Two qubits, and one mode with tilted coupling

With Pauli matrices X, Y, Z and an untruncated oscillator a, in units of a's quantum,
H = Z₁ + Z₂ + a†a + (0.8(X₁ + X₂) + 0.4(Z₁ + Z₂))(a + a†).
Bound the ground energy E from below, by sums of squares and by constraints on the ground state's moments.

Bounds are rounded outwards (lower ones down, upper ones up). Gaps and percentages come from the printed numbers.

H is real and commutes with the relabelling (2 → 1, 1 → 2). A Ritz state with up to 20 quanta gives E ≤ −4.32706295, which is S ≈ 2.33 below the uncoupled level at −2.000. Dropping the square A†A with A = 0.8(X₁ + X₂) + 0.4(Z₁ + Z₂) + a leaves −1.6 + Z₁ + Z₂ − 1.28X₁X₂ − 0.64(X₁Z₂ + Z₁X₂) − 0.32Z₁Z₂, so E ≥ −4.5164, a gap of 0.081 S.

Any other squares A†A may be dropped too, if what remains acts on the qubits alone. Letting A combine a, a† and qubit operators of the same symmetry gives −4.3368, closing 95% of that gap. Further terms in A, the best pair first, with the runners-up in brackets:
X₁X₂a and X₁X₂a†: −4.3338, 96% closed (in their place, the pair with Z₁Z₂a would reach about −4.3352 and that with Y₁Y₂a −4.3361).
(X₁a + X₂a) and (X₁a† + X₂a†): −4.3285, 99% closed (in their place, the pair with Y₁Y₂a would reach about −4.3337 and that with Z₁Z₂a −4.3337).
Y₁Y₂a and Y₁Y₂a†: −4.32783, 99.6% closed (in their place, the pair with (i(Y₁Z₂a + Z₁Y₂a)) would reach about −4.32783 and that with Z₁Z₂a −4.32783).
(Z₁a + Z₂a) and (Z₁a† + Z₂a†): −4.3270640, 99.999% closed (in their place, the pair with (i(X₁Y₂a + Y₁X₂a)) would reach about −4.3270640 and that with (i(Y₁a + Y₂a)) −4.3270731).

Pruned and rounded, such a certificate is H = R + Σ Qᵢⱼvᵢ†vⱼ, with Q positive semidefinite and given by its lower triangle:
v = (X₁ + X₂, i(Y₁ + Y₂), Z₁ + Z₂, X₁Z₂ + Z₁X₂, Z₁Z₂, a, a†),
Q = [0.828; −0.436, 0.46; 0.248, 0.031, 0.19; 0.101, −0.152, −0.039, 0.056; 0.171, −0.258, −0.067, 0.093, 0.159; 0.721, −0.097, 0.416, −0.034, −0.057, 0.978; 0.079, −0.097, −0.016, 0.034, 0.057, 0, 0.022].
Expanding reproduces H's terms with oscillators, here up to adjoints and relabelling:
X₁a: 0.721 + 0.079 = 0.8
Z₁a: 0.416 − 0.016 = 0.4
a†a: 0.978 + 0.022 = 1
iY₁a: 0.097 − 0.097 = 0
X₁Z₂a: −0.034 + 0.034 = 0
Z₁Z₂a: −0.057 + 0.057 = 0
What remains is R = −3.249 + 0.016(X₁ + X₂) + 0.06(Z₁ + Z₂) − 1.048X₁X₂ + 0.02(X₁Z₂ + Z₁X₂) − 1.032Y₁Y₂ − 0.988Z₁Z₂, whose lowest eigenvalue gives E ≥ −4.359. This short version closes 83% of the first gap.

Allowing every A that is linear in the oscillator is the same as minimizing ⟨H⟩ over moments of degree 2 with all ⟨A†A⟩ ≥ 0, and gives −4.32706396. An eigenstate also has ⟨[H, O]⟩ = 0.
A ground state has ⟨O†[H, O]⟩ ≥ 0 as well, since O cannot lower its energy. One case limits the fourth moment:
O = a²: ⟨1.6(X₁a†²a + X₂a†²a) + 0.8(Z₁a†²a + Z₂a†²a) + 2a†²a²⟩ ≤ 0.

In the table O runs over the products whose commutator fits the degree, and ⟨Oᵢ†[H, Oⱼ]⟩ is a positive matrix. A row keeps the bound from a subset of its constraints if that came out higher.
constraints | moments | lower bound | gap/S | time
degree 2: squares | 33 | −4.32706396 | 4.3e-7 | 10 ms
and [H, O] | 33 | −4.32706319 | 1.0e-7 | 10 ms
and O†[H, O] | 33 | −4.32706319* | 1.0e-7 | 30 ms
degree 4: squares alone | 80 | −4.32706395 | 4.3e-7 | 20 ms
and O†[H, O] for O = a² | 80 | −4.32706323 | 1.2e-7 | 30 ms
and [H, O] | 80 | −4.32706301 | 2.6e-8 | 30 ms
and O†[H, O] | 80 | −4.32706301* | 2.6e-8 | 0.1 s
*Proved, but the solver was too inaccurate to tell whether these constraints give more.
Squares of degree 4 alone gain nothing beyond numerical accuracy, as their quartic terms cannot cancel. The solver's residuals are bounded with the ground state's ‖aᵏψ‖ ≤ 2.4ᵏ, which follows from taking those powers for O. Maximizing ⟨H⟩ under the last row's constraints gives E ≤ −4.327014 with no trial state.

With ⟨H⟩ held below the Ritz bound, the sixth row encloses these moments of the equal mixture of ground states:
moment | first row's optimum (uncertified) | proved
⟨Z₁⟩ | −0.663 | [−0.6632, −0.6631]
⟨X₁a⟩ | −1.307 | [−1.3070, −1.3069]
⟨Z₁a⟩ | −1.119 | [−1.1195, −1.1194]
⟨a²⟩ | 2.987 | [2.9867, 2.9868]
⟨a†a⟩ | 2.973 | [2.9726, 2.9727]